A particle in a wavy disc with the harmonics 3, 5 and 6

A hard wall follows (ρ cos t, ρ sin t), with ρ = 1 + 0.1 cos 3t + 0.05 cos 5t + 0.02 cos 6t. Bound the lowest eigenvalue λ of the continuum −∇² inside.

Bounds, including those on the sums u and v, are rounded outwards (lower ones down, upper ones up). Percentages come from the printed bounds.

The area is 1.00645π, so Faber–Krahn gives λ ≥ 5.746. In polar coordinates, these two sums solve −∇²ψ = k²ψ exactly, for k = 2.42 and 2.49:

u = J₀(2.42r) − 0.05 J₂(2.42r) cos 2θ + 0.58 J₃(2.42r) cos 3θ − 0.09 J₄(2.42r) cos 4θ + 3.8 J₅(2.42r) cos 5θ + 1.8 J₆(2.42r) cos 6θ − 1.4 J₇(2.42r) cos 7θ − 200 J₈(2.42r) cos 8θ
v = J₀(2.49r) − 0.02 J₁(2.49r) cos θ − 0.05 J₂(2.49r) cos 2θ + 0.58 J₃(2.49r) cos 3θ + 0.06 J₄(2.49r) cos 4θ + 3.5 J₅(2.49r) cos 5θ + 1.1 J₆(2.49r) cos 6θ − 2.1 J₇(2.49r) cos 7θ − 160 J₈(2.49r) cos 8θ

Along the part of the wall that symmetry doesn't repeat, with each term rounded to three decimals and left out if that gives zero:

t | r | u on the wall | v on the wall
0° | 1.170 | −0.198 − 0.024 + 0.162 − 0.010 + 0.128 + 0.015 − 0.002 − 0.064 = 0.007 | −0.229 − 0.007 − 0.024 + 0.170 + 0.007 + 0.133 + 0.011 − 0.004 − 0.063 = −0.006
15° | 1.084 | −0.107 − 0.020 + 0.098 − 0.004 + 0.024 + 0.018 = 0.009 | −0.142 − 0.009 − 0.020 + 0.104 + 0.003 + 0.025 + 0.001 + 0.018 = −0.020
30° | 0.937 | 0.074 − 0.010 + 0.002 − 0.041 − 0.004 + 0.006 = 0.027 | 0.038 − 0.009 − 0.010 − 0.002 − 0.043 − 0.003 + 0.001 + 0.006 = −0.022
45° | 0.894 | 0.131 − 0.064 + 0.004 − 0.027 − 0.008 = 0.036 | 0.096 − 0.008 − 0.068 − 0.003 − 0.029 − 0.001 − 0.008 = −0.021
60° | 0.945 | 0.063 + 0.010 − 0.103 + 0.002 + 0.025 + 0.005 + 0.006 = 0.008 | 0.027 − 0.005 + 0.011 − 0.110 − 0.002 + 0.026 + 0.003 − 0.001 + 0.006 = −0.045
75° | 0.978 | 0.020 + 0.018 − 0.079 − 0.003 + 0.056 + 0.001 + 0.008 = 0.021 | −0.015 − 0.003 + 0.019 − 0.084 + 0.002 + 0.059 + 0.001 + 0.008 = −0.013
90° | 0.980 | 0.017 + 0.021 − 0.006 − 0.006 − 0.017 = 0.009 | −0.018 + 0.022 + 0.004 − 0.004 − 0.016 = −0.012
105° | 1.022 | −0.035 + 0.019 + 0.087 − 0.003 − 0.068 − 0.001 + 0.011 = 0.010 | −0.071 + 0.003 + 0.020 + 0.092 + 0.002 − 0.071 − 0.002 + 0.011 = −0.016
120° | 1.095 | −0.120 + 0.012 + 0.142 + 0.004 − 0.048 + 0.010 + 0.001 + 0.019 = 0.020 | −0.154 + 0.004 + 0.012 + 0.150 − 0.003 − 0.050 + 0.007 + 0.001 + 0.019 = −0.014
135° | 1.106 | −0.132 + 0.102 + 0.008 + 0.071 + 0.001 − 0.042 = 0.008 | −0.166 + 0.006 + 0.108 − 0.006 + 0.074 + 0.002 − 0.041 = −0.023
150° | 1.023 | −0.037 − 0.011 + 0.003 + 0.062 − 0.007 − 0.001 + 0.012 = 0.021 | −0.072 + 0.008 − 0.011 − 0.002 + 0.064 − 0.005 − 0.002 + 0.011 = −0.009
165° | 0.916 | 0.101 − 0.017 − 0.068 − 0.002 − 0.011 + 0.005 = 0.008 | 0.065 + 0.010 − 0.018 − 0.072 + 0.002 − 0.012 + 0.005 = −0.020
180° | 0.870 | 0.164 − 0.019 − 0.085 − 0.004 − 0.034 + 0.003 − 0.007 = 0.018 | 0.129 + 0.011 − 0.019 − 0.091 + 0.003 − 0.036 + 0.002 + 0.001 − 0.007 = −0.007

A fine grid with a bound on the second derivative proves u ≥ 0.0053 and v ≤ −0.0060 on the whole wall. As v(0) = 1, a nodal domain of v lies inside, so λ ≤ 2.49² = 6.2001. If u were negative somewhere inside, that nodal domain would have the level 2.42², and so by Faber–Krahn an area of at least 0.9874π. For r ≤ 0.15, |Jₘ(x)| ≤ (x/2)ᵐ/m! gives u ≥ J₀(0.363) − 0.002 > 0. The remaining area 0.98395π is too small. So u is positive, and by Barta λ ≥ 2.42² = 5.8564. Linear programs for the coefficients, which must leave a margin for the gaps in the grid, give:

highest order | lower | upper | gap/upper | time
0 | 4.22 | 7.65 | 45% | 0.1 s
1 | 4.48 | 7.43 | 40% | 0.3 s
2 | 4.64 | 7.02 | 34% | 0.3 s
4 | 5.37 | 6.59 | 19% | 0.6 s
7 | 5.79 | 6.26 | 7.5% | 0.9 s
11 | 5.95 | 6.08 | 2.1% | 1.1 s
17 | 5.999 | 6.035 | 0.60% | 1.2 s

The best lower bound, 5.999, beats Faber–Krahn by 4.4%.